Lowest energy at 4 flux quanta per cell in a rectangular lattice with plane group pg

A spinless charge in the infinite plane has H = (−i∇ − A)² + V, with

V = −0.3 C₁ + 0.3 C₂ + 0.2 C₃
C₁ = cos x
C₂ = sin x cos y
C₃ = sin 2y

The coordinates are the phases bᵢ·r of the cell's reciprocal basis, so ∇² = ∂x² + 0.5∂y², with energies in units of ħ²b₁²/2m. Reciprocal vectors G = (h, j) have integer entries, and |G|² = h² + 0.5j². Lengths are in units of 1/b₁. The field B = curl A is uniform, and B times the cell's area is 2π × 4. Bound the bottom E₀ of the spectrum.

Bounds are rounded outwards (lower ones down, upper ones up) unless marked ≈, and the factors exp(−X/2) and √(1 − exp(−X)) below are rounded up. Percentages come from the printed numbers.

The cell's area is 4π²/√0.5, so B ≈ 0.4501582, and without V the Landau levels are (2n + 1)B. Term by term V ≥ −(0.3×1 + 0.3×1 + 0.2×1) = −0.8, and subdividing the cell proves V ≥ v = −0.577. Hence E₀ ≥ B + v ≥ −0.127. By the diamagnetic inequality, E₀ is also at least its value with no field, which plane waves put above −0.068. To mix the two, let K = (−i∇ − A)² ≥ B and write H = 0.7K + (0.3K + V). The bracket is at least the bottom of −0.3∇² + V, which plane waves put above −0.180. So E₀ ≥ 0.7B − 0.180 ≥ 0.135, better than either.

Let P project on the lowest Landau level. It turns a wave exp(iG·r) into exp(−X/2) times a unitary, with X = |G|²/2B. These are the waves of V and V²:

wave | G² | sum of coefficients' sizes ≤ | X | exp(−X/2) ≤
C₁ | 1 | 1 | 1.1107 | 0.574
C₂ | 1.5 | 1 | 1.666 | 0.435
C₃ | 2 | 1 | 2.221 | 0.330
C₄ = sin x sin y | 1.5 | 1 | 1.666 | 0.435
C₅ = cos 2y | 2 | 1 | 2.22 | 0.330
C₆ = cos x sin 2y | 3 | 1 | 3.3322 | 0.189
C₇ = cos 2x | 4 | 1 | 4.44 | 0.109
C₈ = sin 2x cos y | 4.5 | 1 | 5.00 | 0.083
C₉ = sin x sin 3y | 5.5 | 1 | 6.11 | 0.048
C₁₀ = cos 2x cos 2y | 6 | 1 | 6.66 | 0.036
C₁₁ = cos 4y | 8 | 1 | 8.89 | 0.012

So ‖PVP‖ ≤ 0.3×0.574 + 0.3×0.435 + 0.2×0.33 = 0.3687. Each wave leaks out of the level with amplitude √(1 − exp(−X)), so the squared coupling to higher levels is at most (0.3×0.819 + 0.3×0.901 + 0.2×0.945)² ≤ 0.498. It's also at most ‖PV²P‖, and
V² = 0.0875 + 0.06 C₄ + 0.0225 C₅ − 0.12 C₆ + 0.0225 C₇ − 0.09 C₈ + 0.06 C₉ − 0.0225 C₁₀ − 0.02 C₁₁
makes that at most 0.0875 + 0.06×0.435 + 0.0225×0.33 + 0.12×0.189 + 0.0225×0.109 + 0.09×0.083 + 0.06×0.048 + 0.0225×0.036 + 0.02×0.012 ≤ 0.158. The two blocks of H are at least B − 0.3687 ≥ 0.0814 and 3B + v ≥ 0.7734. The 2×2 matrix with that diagonal and squared coupling 0.158 gives E₀ ≥ −0.100, which is no improvement. From above, the level's Gaussian state damps each wave by exp(−X). Centred at (1/6, 5/6)π, where C₁ ≈ 0.866, C₂ ≈ −0.433 and C₃ ≈ −0.866, it gives E₀ ≤ 0.322.

The unitaries for (1, 0) and (0, 1) commute up to exp(±2πi × 1/4), so they reduce to 4×4 clock and shift matrices, times phases exp(iθ₁) and exp(iθ₂). Now let P keep N levels. At each θ, Ritz's method gives an upper bound. Any E < (2N + 1)B + v is a lower one if no eigenvalue falls below it on subtracting [PV²P − (PVP)²]/[(2N + 1)B + v − E] (Schur). The best state's energy is stationary in θ, so a grid of half-spacing δ misses it by at most ½Σ|V(G)|(|h| + |j|)²δ² ≈ 1.15δ², an allowance that the lower bounds include.

N | (2N + 1)B + v | E₀ ≥ | E₀ ≤ | width/(B − E₀) | allowance for θ | time
1 | 0.77 | 0.157 | 0.246 | 39% | 0.0022 | 0.3 s
2 | 1.67 | 0.209 | 0.241 | 14% | 0.00024 | 0.5 s
4 | 3.47 | 0.2201 | 0.2229 | 1.2% | 2.7×10⁻⁵ | 0.7 s
8 | 7.08 | 0.220716 | 0.220768 | 0.023% | 2.7×10⁻⁵ | 1.2 s
20 | 17.88 | 0.220719 | 0.220747 | 0.012% | 2.7×10⁻⁵ | 4.6 s

So 0.220719 ≤ E₀ ≤ 0.220747, and the lattice lowers the energy by between 0.229411 and 0.229440. The lowest level's upper bound alone finds 89% of the proved 0.229411. At other fields:

flux quanta | B | E₀ | B − E₀
0 | 0 | [−0.068, −0.067] | [0.067, 0.068]
2 | 0.2251 | [0.056, 0.058] | [0.167, 0.170]
4 | 0.4501582 | [0.220719, 0.220747] | [0.229411, 0.229440]
8 | 0.9003 | [0.594, 0.596] | [0.304, 0.307]